Critical couplings of the tail (r − 1)²/r⁸ outside a hard core in four dimensions, from Birman–Schwinger traces

In the continuum in four dimensions, H = −∇² − g v(r) (ħ = 1, mass ½), with v(r) = (r − 1)²/r⁸ outside a hard core at r = 1, where the wavefunction vanishes. Bound states with ℓ = 0 appear at couplings g₁ < g₂ < …. Bound the first two from the sums Tₙ = Σⱼ gⱼ⁻ⁿ, then repeat for ℓ = 1 and for ℓ = 2.

Bounds are rounded outwards (lower ones down, upper ones up). Percentages come from the printed numbers.

At zero energy the decaying radial function is f/r², with f″ − f′/r = −g v f and f(∞) = 1. It fits the core when the Jost function D(g) = f(1) vanishes. In f = Σ(−g)ⁿfₙ, with f₀ = 1, the step from v fₙ to fₙ₊₁ turns r^(−p) into r^(2−p)/((p − 2)p). With D = Σ(−g)ⁿdₙ:

v f₀ = 1/r⁶ − 2/r⁷ + 1/r⁸
f₁ = 1/(24r⁴) − 2/(35r⁵) + 1/(48r⁶)
d₁ = 1/24 − 2/35 + 1/48 = 3/560 ≈ 0.005357143
v f₁ = 1/(24r¹⁰) − 59/(420r¹¹) + 99/(560r¹²) − 83/(840r¹³) + 1/(48r¹⁴)
f₂ = 1/(1920r⁸) − 59/(41580r⁹) + 33/(22400r¹⁰) − 83/(120120r¹¹) + 1/(8064r¹²)
d₂ = 1/1920 − 59/41580 + 33/22400 − 83/120120 + 1/8064 = 703/86486400 ≈ 8.128446×10⁻⁶
d₃ ≈ 5.730373×10⁻⁹, d₄ ≈ 2.324360×10⁻¹², d₅ ≈ 6.116957×10⁻¹⁶, d₆ ≈ 1.128151×10⁻¹⁹

Decimals are shown rounded, and later steps use unrounded values. D is the determinant Π(1 − g/gⱼ) of a positive kernel, so T₁ = d₁, T₂ = d₁T₁ − 2d₂, and so on by Newton's identities:

T₂ = 9/313600 − 703/43243200 = 3013/242161920 ≈ 0.000012442088
T₃ = 3013/45203558400 − 703/16144128000 + 22411/1303638336000 ≈ 4.0299918×10⁻⁸
T₄ ≈ 2.1589242×10⁻¹⁰ − 1.0113484×10⁻¹⁰ + 3.0698424×10⁻¹¹ − 9.2974393×10⁻¹² ≈ 1.3615856×10⁻¹⁰
T₅ ≈ 4.6374954×10⁻¹³, T₆ ≈ 1.5822287×10⁻¹⁵

Positivity means Tₙ^(−1/n) < g₁ < Tₙ₋₁/Tₙ. By Bonferroni's inequalities, the first zero of D cut off at order n is a lower bound for odd n and an upper one for even n. A validated node count gives 292.95370 < g₁ < 292.95371, and brackets give each printed bound's relative error, from the middle of that interval.

n | Tₙ^(−1/n) | Tₙ₋₁/Tₙ | zero at order n
1 | 186 (37%) | none | 186 (37%)
2 | 283.5 (3.2%) | 431 (47%) | none
3 | 291.6 (0.46%) | 309 (5.5%) | 285.3 (2.6%)
4 | 292.74 (0.073%) | 296.0 (1.0%) | 293.64 (0.23%)
5 | 292.916 (0.013%) | 293.61 (0.22%) | 292.916 (0.013%)
6 | 292.9465 (0.0025%) | 293.10 (0.050%) | 292.9552 (0.00051%)

Four traces also define a 2×2 Ritz problem, (T₁ − gT₂)(T₃ − gT₄) = (T₂ − gT₃)², or g² − 3256.597g + 872501.1 = 0. Its roots G₁ ≈ 294.56 and G₂ ≈ 2962.04 give g₁ ≤ 294.6, 1.9 times closer than T₃/T₄, and g₂ ≤ 2963. Taking G₂⁻⁴ ≈ 1.299×10⁻¹⁴ out of T₄ raises that trace's bound from 292.7445 to g₁ ≥ 292.7514, which removes 3.3% of its error. Taking G₁⁻² ≈ 0.000011525 out of T₂ gives g₂ ≥ 1044, which is 18% below the node count's g₂ ≈ 1278.5.

For ℓ = 1, the divisor is (p − 2)(p + 2):
v f₀ = 1/r⁶ − 2/r⁷ + 1/r⁸
f₁ = 1/(32r⁴) − 2/(45r⁵) + 1/(60r⁶)
d₁ = 1/32 − 2/45 + 1/60 = 1/288 ≈ 0.003472222
v f₁ = 1/(32r¹⁰) − 77/(720r¹¹) + 197/(1440r¹²) − 7/(90r¹³) + 1/(60r¹⁴)
f₂ = 1/(3072r⁸) − 77/(84240r⁹) + 197/(201600r¹⁰) − 7/(14850r¹¹) + 1/(11520r¹²)
d₂ = 1/3072 − 77/84240 + 197/201600 − 7/14850 + 1/11520 = 1691/415134720 ≈ 4.073376×10⁻⁶
d₃ ≈ 2.397379×10⁻⁹, d₄ ≈ 8.470185×10⁻¹³
T₂ = 1/82944 − 1691/207567360 = 541/138378240 ≈ 3.909574×10⁻⁶
T₃ = 541/39852933120 − 1691/119558799360 + 421242433/58569863159808000 ≈ 6.623378×10⁻⁹
T₄ ≈ 2.299784×10⁻¹¹ − 1.592517×10⁻¹¹ + 8.324232×10⁻¹² − 3.388074×10⁻¹² ≈ 1.200883×10⁻¹¹
Then g² − 5130.298g + 2504018 = 0, so 537.2 ≤ g₁ ≤ 546.3 and, from T₂, 1338 ≤ g₂ ≤ 4585.

For ℓ = 2, the divisor is (p − 2)(p + 4):
v f₀ = 1/r⁶ − 2/r⁷ + 1/r⁸
f₁ = 1/(40r⁴) − 2/(55r⁵) + 1/(72r⁶)
d₁ = 1/40 − 2/55 + 1/72 = 1/396 ≈ 0.002525253
v f₁ = 1/(40r¹⁰) − 19/(220r¹¹) + 221/(1980r¹²) − 127/(1980r¹³) + 1/(72r¹⁴)
f₂ = 1/(4480r⁸) − 19/(29700r⁹) + 221/(316800r¹⁰) − 127/(370260r¹¹) + 1/(15552r¹²)
d₂ = 1/4480 − 19/29700 + 221/316800 − 127/370260 + 1/15552 = 667/279916560 ≈ 2.382853×10⁻⁶
d₃ ≈ 1.191345×10⁻⁹, d₄ ≈ 3.698283×10⁻¹³
T₂ = 1/156816 − 667/139958280 = 41/25446960 ≈ 1.611194×10⁻⁶
T₃ ≈ 4.0686728×10⁻⁹ − 6.0173054×10⁻⁹ + 3.5740357×10⁻⁹ ≈ 1.625403×10⁻⁹
T₄ ≈ 4.1045533×10⁻¹² − 3.8392394×10⁻¹² + 3.0084476×10⁻¹² − 1.4793132×10⁻¹² ≈ 1.794448×10⁻¹²
Then g² − 7672.790g + 6052101 = 0, so 864.0 ≤ g₁ ≤ 893 and, from T₂, 1675 ≤ g₂ ≤ 6781.

In these two cases node counts give g₁ ≈ 538.52 and 869.00, and g₂ ≈ 1730.4 and 2270.7, so g₂/g₁ goes from 4.36 to 3.21 and 2.61. Bargmann's 1/T₁ now falls short of g₁ by 47% and 54%, and T₂^(−1/2) by 6.1% and 9.3%. Since 893 < 1044, the first ℓ = 2 level binds before the second ℓ = 0 level.